Error bounds on the dipole moment μ_x of allyl alcohol

Allyl alcohol, C₃H₆O, has the SMILES C=CCO, whose order numbers its heavy atoms. The conformer taken has these (x, y, z) in Å: C1 (−0.17, −0.15, −1.55), C2 (0.51, −0.12, −0.40), C3 (0, 0.51, 0.87), O4 (−0.03, −0.43, 1.95), H on C1 (−1.16, 0.30, −1.64), H on C1 (0.23, −0.62, −2.45), H on C2 (1.49, −0.59, −0.33), H on C3 (−0.98, 0.96, 0.70), H on C3 (0.68, 1.30, 1.20), H on O4 (−0.58, −1.17, 1.66). Ĥ is the Coulomb Hamiltonian of 8 electrons (24 more are frozen) in 7 orbitals: 13a² 14a² 15a² 16a² of Hartree–Fock (RHF) in cc-pVDZ, and the span of their 3 most occupied MP2 natural virtuals. Its rounded integrals define a finite-basis problem, not the continuum one. Energies are in mEh, with totals counted from E(RHF) = −191.938 Eh. The Fock levels are 13a −527 (38% on H), 14a −490 (38% on O4), 15a −447 (57% on O4), 16a −374 (49% on C1), 17a 255, 18a 760 and 19a 997. Percentages are uncertified weights of orbitals on atoms (all H together) and, below, of vectors in excitations i → a of the RHF determinant (only the largest are listed).

ψ is the lowest of 490 ¹A states (in C₁), and A is the dipole moment μ_x, Σqx over all charges q, about the centre of nuclear charge (in D). Operators are projected on these states. Enclose ⟨A⟩ in ψ from the means E, a and standard deviations σ, Δ of Ĥ, A in trial states φ: the normalized Møller–Plesset wavefunctions through a given order. A sharp floor under the second level may be used. Bounds are rounded outwards. Widths are taken from the printed bounds; other table entries, intermediate steps and diagnostics use unrounded values.

As an exception, ratios quoted in the text come from the printed numbers. Bounds on sin θ and the margin after ± are rounded up, and the worst-case cos θ down.

The one-electron matrix of A has the rounded eigenvalues −2.24, −0.82, −0.39, 0.29, 0.58, 1.05, 1.29, and the frozen electrons add 0.33. Filling the unrounded ones from either end with 4 pairs gives A₋ = −6 ≤ A ≤ A₊ = 6.8. Shell by shell, RHF gives 0.3270 (frozen electrons) − 2×0.4495 (13a) + 2×0.0466 (14a) + 2×0.3441 (15a) − 2×0.4692 (16a) ≈ −0.729. The determinant's Δ² = 2×1.56² (16a → 17a) + 2×0.409² (14a → 19a) + 2×0.377² (16a → 18a) + 2×0.371² (13a → 19a) + 2×0.348² (15a → 17a) + 2×0.275² (15a → 19a) + … ≈ 2.52², and its σ² = 219² is 32% 16a² → 17a², 17% 15a² → 19a² and 17% 14a 15a → 18a 19a. The second ¹A level (62% 15a → 17a), rounded down, is β = 376. A verified Cholesky factorization of Ĥ − β plus a rank-one term proves that only ψ lies below it (this step needs the whole matrix, and is not timed below).

Write ψ = φ cos θ + χ sin θ, with χ ⊥ φ. Any admixture of levels above β adds to the spread of φ's energy, so (Temple, Eckart) tan θ ≤ σ/(β − E), which for order 1 is 71.22/(376 + 32.4): at worst, sin θ = 0.1718 and cos θ = 0.9851. If B ⪰ 0 has mean b in φ, Cauchy–Schwarz gives ⟨B⟩ ≥ ⟨ψ|B|φ⟩²/b ≥ (b cos θ − Δ sin θ)²/b for a positive bracket (Weinhold). Here a = −0.73 and Δ = 2.293. For B = A + 6 the bracket is 5.27×0.9851 − 2.293×0.1718 = 4.80, so ⟨A⟩ ≥ −6 + 4.80²/5.27 ≈ −1.7. For B = 6.8 − A the bracket is 7.53×0.9851 − 2.293×0.1718 = 7.02, so ⟨A⟩ ≤ 6.8 − 7.02²/7.53 ≈ 0.3. Without Δ, the bound a ± (A₊ − A₋) sin θ = −0.73 ± 2.20 is 2.2 times as wide.

The same steps for each trial state, with the milliseconds taken to find it, give:
φ | dimension | ms | E | σ | a | Δ | sin θ ≤ | lower | upper
RHF | 1 | <0.1 | 0.0 | 219 | −0.73 | 2.52 | 0.505 | −4.0 | 3.2
order 1 | 91 | 0.2 | −32.4 | 71.2 | −0.73 | 2.29 | 0.172 | −1.7 | 0.3
order 2 | 420 | 0.3 | −37.0 | 30.6 | −0.74 | 2.19 | 0.0739 | −1.09 | −0.38
order 3 | 490 | 0.4 | −37.9 | 13.3 | −0.75 | 2.14 | 0.0322 | −0.90 | −0.60
order 4 | 490 | 0.5 | −38.1 | 5.57 | −0.75 | 2.12 | 0.0135 | −0.81 | −0.69
order 6 | 490 | 0.8 | −38.1 | 0.797 | −0.753 | 2.10 | 0.00193 | −0.762 | −0.745
order 8 | 490 | 1 | −38.1 | 0.0887 | −0.7534 | 2.10 | 0.000215 | −0.7544 | −0.7525

The RHF value, −0.72885, is first excluded by order 6, and order 8 proves that correlation in this space lowers ⟨A⟩ by 0.0236 to 0.0256 D. ⟨A⟩ is negative, as order 2 is the first to prove. The width at order 8 is 7.7% of 0.0246, the distance from RHF's −0.7288 to the uncertified true −0.7534.

Diagonalization (uncertified) gives E₀ = −38.08 and ⟨A⟩ = −0.75341, and locates the slack. For some of the trial states, the table compares the bound on sin θ that an exact E₀ would allow with the true value, and then shows what the error χ is made of and how much it changes ⟨A⟩:
φ | E − E₀ | Eckart's √((E − E₀)/(β − E₀)) | true sin θ | χ | unsigned cosine of χ and (A − a)φ | linear term, sin 2θ ⟨χ, Aφ⟩ | ⟨A⟩ − a
order 1 | 5.7 | 0.12 | 0.086 | 95% doubles | 0.060 | −0.023 | −0.023
order 2 | 1.1 | 0.051 | 0.038 | 91% doubles | 0.071 | −0.012 | −0.011
order 3 | 0.19 | 0.022 | 0.016 | 89% doubles | 0.072 | −0.0049 | −0.0048
order 4 | 0.030 | 0.0086 | 0.0062 | 86% doubles | 0.068 | −0.0018 | −0.0018
order 6 | 0.00045 | 0.0011 | 0.00069 | 76% doubles | 0.045 | −0.00013 | −0.00013

At order 2, the bound on sin θ is 1.9 times the truth: it allows for an error only 414 above E₀, while the root-mean-square excitation is 811. For order 2, (A − a)φ is 99% singles and χ mainly doubles, and taking the two as parallel overstates the linear term 14-fold.

With order 8's sin θ ≤ 0.000215, other observables are bounded too:
observable | range | RHF | a | Δ | lower | upper
dipole moment μ_y, Σqy over all charges q, about the centre of nuclear charge (in D) | [−3.08, 6.44] | −0.1568 | −0.1525 | 1.40 | −0.1531 | −0.1518
dipole moment μ_z, Σqz over all charges q, about the centre of nuclear charge (in D) | [−38.5, 28.1] | −1.5293 | −1.5138 | 4.04 | −1.5156 | −1.5120

Varying C3–O4 (moving its two sides rigidly), with new orbitals, order 8 gives:
C3–O4 | β − E | σ | sin θ ≤ | range | a | Δ | lower | upper
1.20 Å | 402 | 0.0793 | 0.000198 | [−9.3, 9.4] | −0.7297 | 3.03 | −0.7310 | −0.7285
1.43 Å | 414 | 0.0887 | 0.000215 | [−6, 6.8] | −0.7534 | 2.10 | −0.7544 | −0.7525
1.70 Å | 396 | 0.199 | 0.000504 | [−5.4, 6] | −0.7233 | 1.99 | −0.7254 | −0.7213
1.90 Å | 286 | 0.455 | 0.00160 | [−5.4, 6] | −0.701 | 1.99 | −0.708 | −0.695
2.30 Å | 126 | 1.71 | 0.0135 | [−5.3, 6.1] | −0.66 | 1.99 | −0.72 | −0.60

So ⟨A⟩ is lower at 1.43 Å than at any other value shown.